Exactly solvable pieces for the spin-1/2 Heisenberg model on a bond-depleted ruby lattice, J = (2/3, 1)

Spins 1/2 sit on an infinite ruby lattice with 1/4 of its bonds removed. Its 2D cell has six sites (A1 to A3, B1 to B3), and B1(1,−1) is B1 shifted by (1,−1) cells. Each cell's nine bonds form two symmetry classes:
class 1, J₁ = 2/3: A1–A2, A1–A3, A2–A3 (making triangles)
class 2, J₂ = 1: A1–B1, A1–B2, A2–B1(1,−1), A2–B3, A3–B2(1,0), A3–B3(0,1) (making hexagons)
H = Σ J Sᵢ·Sⱼ counts each bond once, with ħ = 1. Bound the ground-state energy per site, e.

Decimal bounds are rounded outwards (lower ones down, upper ones up). Gaps and percentages come from the printed numbers.

Let cₖ be the mean of ⟨S·S⟩ over class k. The classes have 1/2 and 1 bonds per site, so e = (1/3)c₁ + c₂. An operator inequality on a small piece, averaged over its symmetry copies, constrains c₁ and c₂ in any state. Minimizing e under such constraints gives a lower bound. A piece's sites are numbered as listed, and a sum of spins shares its letter with its quantum number.

Single bonds allow −3/4 ≤ c₁, c₂ ≤ 1/4, so e ≥ −1, with the optimum c = (−3/4, −3/4).

Stars.
(a) On the two-arm star {A1, B1, B2}, K = S₂+S₃ and T = S₁+K give S₁·K = (1/2)T(T+1) − (1/2)K(K+1) − 3/8, with minimum −1 at (K, T) = (1, 1/2) (next 0 at (0, 1/2), then 1/2 at (1, 3/2)). Its two bonds of class 2 give 2c₂ ≥ −1, which the last optimum's −3/2 violates.
(b) On the three-arm star {A1, A2, B1, B2}, K = S₂+S₃+S₄ and T = S₁+K give S₁·K = (1/2)T(T+1) − (1/2)K(K+1) − 3/8, with minimum −5/4 at (K, T) = (3/2, 1) (next −3/4 at (1/2, 0), then 1/4 at (1/2, 1)). Its bonds 1–2 (class 1) and 1–3, 1–4 (class 2) give c₁ + 2c₂ ≥ −5/4, which the last optimum's −9/4 violates.
By (a) and (b), e = (1/6)(2c₂) + (1/3)(c₁ + 2c₂) ≥ −1/6 − 5/12 = −7/12, now at c = (−1/4, −1/2).

Simplices.
(c) On the triangle {A1, A2, A3}, T = S₁+S₂+S₃ gives S₁·S₂ + S₁·S₃ + S₂·S₃ = (1/2)T(T+1) − 9/8, with minimum −3/4 at T = 1/2 (next 3/4 at 3/2). Its three bonds of class 1 give 3c₁ ≥ −3/4, which the last optimum's −3/4 just meets.
They gain nothing, as c = (−1/4, −1/2) still satisfies the one inequality kept for these pieces.

Pieces with weighted inner bonds.
(d) On the 5-site piece {A1, B1, B2, A2, A3}, K = S₄+S₅, L = S₂+S₃+K and T = S₁+L give 2S₁·L + S₄·S₅ = T(T+1) − L(L+1) + (1/2)K(K+1) − 3/2, with minimum −11/4 at (K, L, T) = (0, 1, 1/2) and (1, 2, 3/2) (next −7/4 at (1, 1, 1/2)). Its bonds 1–4, 1–5, 4–5 (class 1) and 1–2, 1–3 (class 2), counted with their weights, give 5c₁ + 4c₂ ≥ −11/4, which the last optimum's −13/4 violates.
By (a) and (d), e = (11/30)(2c₂) + (1/15)(5c₁ + 4c₂) ≥ −11/30 − 11/60 = −11/20, now at c = (−3/20, −1/2).

Trial states give upper bounds.
Point the spins in a plane, with A1 at 0°, A2 at 120°, A3 at 240°, B1 at 180°, B2 at 180°, B3 at 300°, and turn them by 240° and 120° per cell along the two axes. Then c₁ = (1/4)cos 120° and c₂ = (1/4)cos 180°, so e ≤ −7/24 < −0.2916.
Put A2, B1 and B2 down and A1, A3 and B3 up, reversing with each step along the second axis. Then 2 of 3 and 6 of 6 bonds are antiparallel, so c = (−1/12, −1/4) and e ≤ −5/18 < −0.2777.
On each antiparallel bond of class 2, with i up and j down, now apply exp(−2iθ SˣᵢSʸⱼ), and write s = sin θ, u = cos θ. These gates commute, and a partner of spin S shortens a site's mean spin by u^(2S). Summing 2S over a site's partners gives m = 2. With g = uᵐ⁻¹, a gated bond's ⟨S·S⟩ is multiplied by gᵢgⱼ + s(gᵢ + gⱼ), and any other's by u^(2S) for each partner that its ends don't share:
  c₁ = −(1/12)u⁴
  c₂ = −(1/4)u² − (1/2)su
At s = 0.5, c ≈ (−0.046875, −0.4040) and e ≤ −0.4196.
Or isolate the bonds {A1, B1}, {A2, B3} and {A3, B2(1,0)}, repeated in every cell. Rotation-averaged ground states make all other bonds vanish. So e ≤ (−3 × 3/4)/6 = −3/8 = −0.375.

Each row keeps the pieces above it, except in the last column. Gaps run from the exact fractions above to the −0.4196 of the gated state, relative to its magnitude.
pieces added | inequalities kept for these pieces (the strongest for each left side) | e ≥ | gap | e ≥ from these and single bonds
single bonds | 4 | −1.0000 | 138% | −1.0000
stars | 5 | −0.5834 | 39% | −0.5834
simplices | 1 | −0.5834 | 39% | −0.8334
pieces with weighted inner bonds | 5 | −0.5500 | 31% | −0.7334
The last column also rests on:
  for simplices, e = c₂ + (1/9)(3c₁) ≥ −3/4 − 1/12 = −5/6
  for pieces with weighted inner bonds, e = (11/15)c₂ + (1/15)(5c₁ + 4c₂) ≥ −11/20 − 11/60 = −11/15
Of the inequalities kept in all rows together, seven aren't printed above, as no bound in the table needs them.

So −0.5500 ≤ e ≤ −0.4196. The gated state leaves slack 0.1920 in (a) and 0.8996 in (d). Multiplied by 11/30 and 1/15, that is 54% and 46% of the gap of 0.1304. With e ≤ −0.4196, the inequalities above force −0.250 ≤ c₁ ≤ 0.242; −0.500 ≤ c₂ ≤ −0.336. Separable pairs have c₂ ≥ −1/4, so there are entangled bonds in class 2.